LiH³⁺ at a bond length of 8, 5dδ state: a lower bound for an excited state, by cutting at its nodes

An electron moves around two fixed nuclei on the z axis: A, of charge 3, at z = −4, and B, of charge 1, at z = 4. Its distances are a from A and b from B. In atomic units, without the constant Coulomb energy between A and B,
  H = −∇²/2 + V, with V = −3/a − 1/b.
Use the prolate spheroidal coordinates λ = (a + b)/8 and μ = (a − b)/8, and let p = λ² − μ², so that λ ≥ 1, −1 ≤ μ ≤ 1 and V = μ/(2p) − λ/p. The eigenfunctions with angular momentum 2 about the axis can be taken to be (x + iy)² times a function of λ times a function of μ. E is the energy of the one with two nodes in λ and no nodes in μ, named here by its united-atom limit. Numerically, E ≈ −0.252152 (computed). The task is to prove E ≥ −0.2527 without a basis set.

With the factor (x + iy)² taken out, 32p(H + 0.2527) acts as the sum of
  L = −(λ² − 1)∂²/∂λ² − 6λ∂/∂λ + 8.0864λ² − 32λ and
  M = −(1 − μ²)∂²/∂μ² + 6μ∂/∂μ + 16μ − 8.0864μ².
Let F be L's eigenvalue with two nodes, and G be M's with no nodes. If −0.2527 is replaced by a higher energy, F + G falls, because p > 0, and it vanishes at E. So the claim is that F + G ≥ 0. Numerically F ≈ 7.5693 and G ≈ −7.4772, so the two lower bounds can afford to lose 0.0921 between them.

To bound an eigenvalue with n nodes, cut the range at any n points. Vanishing there is n conditions, so by the min–max principle the eigenvalue is at least the lowest of the pieces' own lowest eigenvalues, for functions that vanish at the cuts. Nothing is lost if the cuts are at the true nodes. By Barta's inequality, a piece's lowest eigenvalue is at least the infimum of w = Lφ/φ, or Mφ/φ, for any smooth φ that is positive inside it. Take φ to be exp(−S) times a factor that vanishes at the cuts, with separate coefficients in S on each piece. Each round works on one variable, and first tries moving its cuts, if any are free to move. If there are none, or that wins back too little of the loss, it adds a term instead. The terms to try are drawn at random from a short list. They are judged by the total over the pieces, since moving the cuts can share out a gain. Optimized values are only computed. The losses come from the printed numbers, as does the final percentage, which is rounded up.

A hydrogen-like 5d orbital with this energy has its radial nodes at r ≈ 3.06 and 6.78. At that distance from the axis in the midplane, λ = √(1 + 0.0625r²), so first cut at λ = 1.3 and 2. With only λ in S, some piece has no bound (computed), so include ln(λ) too.
On 1 ≤ λ ≤ 1.3, with φ = (1.3 − λ) exp(−αλ − β ln(λ)),
  w = −β(λ² − 1)/λ² + 6β + (6α − 32)λ + 8.0864λ² − 2β(λ² − 1)/(λ(1.3 − λ)) − 2α(λ² − 1)/(1.3 − λ) + 6λ/(1.3 − λ) − (β/λ + α)²(λ² − 1).
The best choice is α ≈ 7.156 and β ≈ −2.292, for which inf w ≈ 25.27.
On 1.3 ≤ λ ≤ 2, with φ = (2 − λ)(λ − 1.3) exp(−αλ − β ln(λ)),
  w = −β(λ² − 1)/λ² + 6β + (6α − 32)λ + 8.0864λ² + 2β(3.3 − 2λ)(λ² − 1)/(λ(2 − λ)(λ − 1.3)) − (2 + 19.8λ − 14λ²)/((2 − λ)(λ − 1.3)) + 2α(3.3 − 2λ)(λ² − 1)/((2 − λ)(λ − 1.3)) − (β/λ + α)²(λ² − 1).
The best choice is α ≈ 0.770 and β ≈ 4.49, for which inf w ≈ 8.02.
On λ ≥ 2, with φ = (λ − 2) exp(−αλ − β ln(λ)),
  w = −β(λ² − 1)/λ² + 6β + (6α − 32)λ + 8.0864λ² + 2β(λ² − 1)/(λ(λ − 2)) + 2α(λ² − 1)/(λ − 2) − 6λ/(λ − 2) − (β/λ + α)²(λ² − 1).
The best choice is α ≈ 2.838 and β ≈ −1.525, for which inf w ≈ −4.10.

μ needs no cut.
On −1 ≤ μ ≤ 1, with φ = exp(−αμ),
  w = −α²(1 − μ²) + (16 − 6α)μ − 8.0864μ².
The best choice is α ≈ 2.66667, for which inf w ≈ −8.086.

Round 1. The bounds lose 12 on F and 0.61 on G, so work on F. The lowest piece is λ ≥ 2. A piece's level rises as it shrinks, so adjust the cuts numerically, towards equal bounds. Rounded, the new cuts are at λ = 1.496 and 2.411, and inf w on the pieces is 6.985, 6.960 and 6.981.

Round 2. The bounds lose 0.61 on F and 0.61 on G, so work on F. An attempt to move the cuts gains little. The piece whose bound is furthest below its own computed level is λ ≥ 2.411, where the best S is about 2.8436λ − 2.35 ln(λ), for which w is 38.09, 8.06, 8.19, 17.04 and 35.64 at λ = 2.5, 2.9, 3.8, 6 and 10.4. Try another term in S:
  term | inf w on each piece
  ln(1 + λ) | 7.107, 6.960, 8.330
  λ³ | 7.115, 6.960, 6.981
  1/λ | 7.103, 6.961, 8.355
On the unbounded piece, λ² or λ³ would send w to −∞, so neither is ever used there, and the last entry in such a row is just the old bound.
Keep 1/λ, which has the highest total, so that S = αλ + β ln(λ) + γ/λ.

Round 3. The bounds lose 0.61 on F and 0.61 on G, so work on G. The best S is about 2.6667μ, for which w is −7.90, −7.35, −7.11, −7.27 and −7.74 at μ = −0.9, −0.5, 0, 0.4 and 0.8. Try another term in S:
  term | inf w
  ln(1 + μ²) | −7.5098
  ln(2 + μ) | −7.5880
  μ³ | −8.0864
Keep ln(1 + μ²), so that S = αμ + β ln(1 + μ²).

Round 4. The bounds lose 0.61 on F and 0.033 on G, so work on F. The lowest piece is 1.496 ≤ λ ≤ 2.411. A piece's level rises as it shrinks, so adjust the cuts numerically, towards equal bounds. Rounded, the new cuts are at λ = 1.4888 and 2.3867, and inf w on the pieces is 7.5283, 7.5255 and 7.5283.

The bounds are now about 7.5255 and −7.5098, whose sum is safely positive. So it is enough to prove F ≥ 7.52 and G ≥ −7.52. On each piece, try subsets of the terms, and keep the fewest that leave room for rounding. Round their coefficients one at a time, optimizing the rest again. With these rounded coefficients, each piece's inequality is one for a polynomial on an interval, and is proved by Bernstein subdivision:
  1 ≤ λ ≤ 1.4888: φ = (1.4888 − λ) exp(−S) with S = 6.473λ − 6.24 ln(λ) − 3/λ gives w ≥ 7.52
  1.4888 ≤ λ ≤ 2.3867: φ = (2.3867 − λ)(λ − 1.4888) exp(−S) with S = 2.8196λ − 0.504 ln(λ) − 0.17/λ gives w ≥ 7.52
  λ ≥ 2.3867: φ = (λ − 2.3867) exp(−S) with S = 2.434λ + 1.74 ln(λ) + 9/λ gives w ≥ 7.52
  −1 ≤ μ ≤ 1: φ = exp(−S) with S = 2.663μ − 0.1 ln(1 + μ²) gives w ≥ −7.52
Hence F + G ≥ 0, and E ≥ −0.2527, which is within 0.22% of the computed E.